60 bosons on Haldane's sphere at 2l = 19 with V₀, V₂ and V₄ repulsion

N = 60 bosons share the 20 orbitals of one Landau level on a sphere, a finite shell with l = 19/2. That is one flux quantum above the value 2l = (1/3) N − 2 of the Read–Rezayi ν = 3 state. With n_m the number of pairs of angular momentum 2l − m (m even), and Haldane's pseudopotentials V_m as coefficients,
H = n₀ + n₂ + n₄.
Bound the ground-state energy E.

Bounds are rounded outwards (lower ones down, upper ones up), and the certificate's constant down. Gaps come from the printed numbers, and the shares of the excess are rounded to sum to 100%.

The 10 numbers n_m ≥ 0 sum to 1770. Spread evenly over the pair states they give 885.00, the mean energy of all 8.8×10¹⁷ states. The occupations 19 0 0 0 0 0 0 0 0 0 0 0 23 0 0 18 0 0 0 0 of the L_z orbitals give E ≤ 609.62. An unrestricted condensate (80 ms) gives E ≤ 584.20. Gaps to the best upper bound are given as shares of the 300.80 gained below that mean.

Minimizing ⟨H⟩ over mean n_m, under conditions that every state obeys, bounds E from below. The rank-k density multipole has the square G_k = 60 + 2 Σ R_k(m) n_m ≥ 0, where the 6j symbol in R_k(m) = 20(−1)^m{19/2 19/2 19−m; 19/2 19/2 k} makes it a polynomial in x = (19 − m)(20 − m)/199.5 − 1: R₁ = x, R₂ = (399 x² + 2 x − 133)/264.
With G₁ alone, the minimum 126.21 has n₀ ≈ 126.21 and n₆ ≈ 1643.79, where R₁ ≈ 0.905, −0.088 and G₁ = 0. Dually, with rounded multipliers, every V_m ≥ 0.0883 + 1.0076 R₁, and Σ R_k n_m ≥ −30, so E ≥ 1770·0.0883 − 30·1.0076 ≥ 126.06.
With G₁ and G₂ alone, the minimum 367.81 has n₀ ≈ 367.82, n₆ ≈ 1136.42 and n₁₈ ≈ 265.77, where R₂ ≈ 0.740, −0.493, 0.970 and G₁ = G₂ = 0. Dually, again with rounded multipliers, every V_m ≥ 0.2233 + 0.5704 R₁ + 0.3519 R₂, so E ≥ 1770·0.2233 − 30·0.9223 ≥ 367.57.
With G₁, …, G₅ alone, the minimum 381.01 has n₀ ≈ 381.02, n₆ ≈ 1073.51, n₁₄ ≈ 176.66 and n₁₆ ≈ 138.82, where R₅ ≈ 0.219, −0.125, 0.312, −0.251 and G₁ = G₂ = G₅ = 0.
With G₁, …, G₆ alone, the minimum 420.51 has n₀ ≈ 420.51, n₆ ≈ 795.15, n₁₀ ≈ 429.91, n₁₂ ≈ 68.09 and n₁₈ ≈ 56.33, where R₆ ≈ 0.118, −0.309, 0.308, −0.158, 0.789 and G₁ = G₂ = G₅ = G₆ = 0.
Each row gives the bound, and the multipole that its minimum violates most, both from unrounded n_m.
conditions | E ≥ | gap | worst multipole | time
G_k, k ≤ 1 | 126.21 | 152% | G₂ = −1373 | <1 ms
G_k, k ≤ 2 | 367.81 | 72% | G₅ = −514 | <1 ms
G_k, k ≤ 3 | 367.81 | 72% | G₅ = −514 | <1 ms
G_k, k ≤ 4 | 367.81 | 72% | G₅ = −514 | <1 ms
G_k, k ≤ 5 | 381.01 | 68% | G₆ = −654 | <1 ms
G_k, k ≤ 6 | 420.51 | 54% | G₁₀ = −528 | <1 ms
G_k, k ≤ 8 | 423.09 | 54% | G₁₀ = −655 | 1 ms
G_k, k ≤ 10 | 472.82 | 37% | G₁₁ = −90 | 1 ms
G_k, k ≤ 12 | 482.80 | 34% | all ≥ 0 | 1 ms

A rounded certificate for the full linear program subtracts
0.308 G₁ + 0.277 G₅ + 0.281 G₉ + 0.255 G₁₀ + 0.11 G₁₁
from H, leaving the constant −73.860000 and pair energies ≥ 0.314307. So E ≥ 1770·0.314307 − 73.860000 ≥ 482.46. The best trial state's excess of 101.74 over that sits, by unrounded values, in G₉ (19%), G₁ (18%), G₁₀ (17%), G₅ (16%), n₄ (14%) and G₁₁ (10%), with the other 6% in smaller terms. The unrounded certificate, which isn't printed, proves the stronger 482.80.

In all, 482.80 ≤ E ≤ 584.20, with the lower bound from the unrounded certificate.

The mean n_m at each optimum, and the structure factor from all the unrounded n_m (uncertified):
m | x | spread evenly | linear program | best trial
0 | 0.90 | 328.71 | 482.80 | 440.83
2 | 0.53 | 295.00 | 0 | 16.04
4 | 0.20 | 261.29 | 0 | 127.32
6 | −0.09 | 227.57 | 400.21 | 352.55
8 | −0.34 | 193.86 | 444.32 | 414.97
10 | −0.55 | 160.14 | 252.38 | 265.13
12 | −0.72 | 126.43 | 144.35 | 112.31
14 | −0.85 | 92.71 | 45.93 | 30.76
16 | −0.94 | 59.00 | 0 | 10.00
18 | −0.99 | 25.29 | 0 | 0.08
G_k/60 for k = 1, …, 12, linear program: 0, 3.16, 21.41, 7.02, 0, 2.40, 4.16, 2.63, 0, 0, 0, 1.06.
Best trial: 1.00, 1.00, 18.46, 7.07, 1.00, 3.28, 2.52, 1.19, 1.11, 1.13, 1.57, 2.18.

Adding ⟨H⟩ ≤ 584.2 and extremizing each quantity proves that every ground state has 255.61 ≤ ⟨n₀⟩ ≤ 584.20, ⟨n₂⟩ ≤ 328.59, 402.70 ≤ ⟨G₃⟩ ≤ 1556.44 and G₁ ≤ 329.3. As L(L + 1) = 99.75 G₁, its angular momentum is L ≤ 180, out of a possible 570.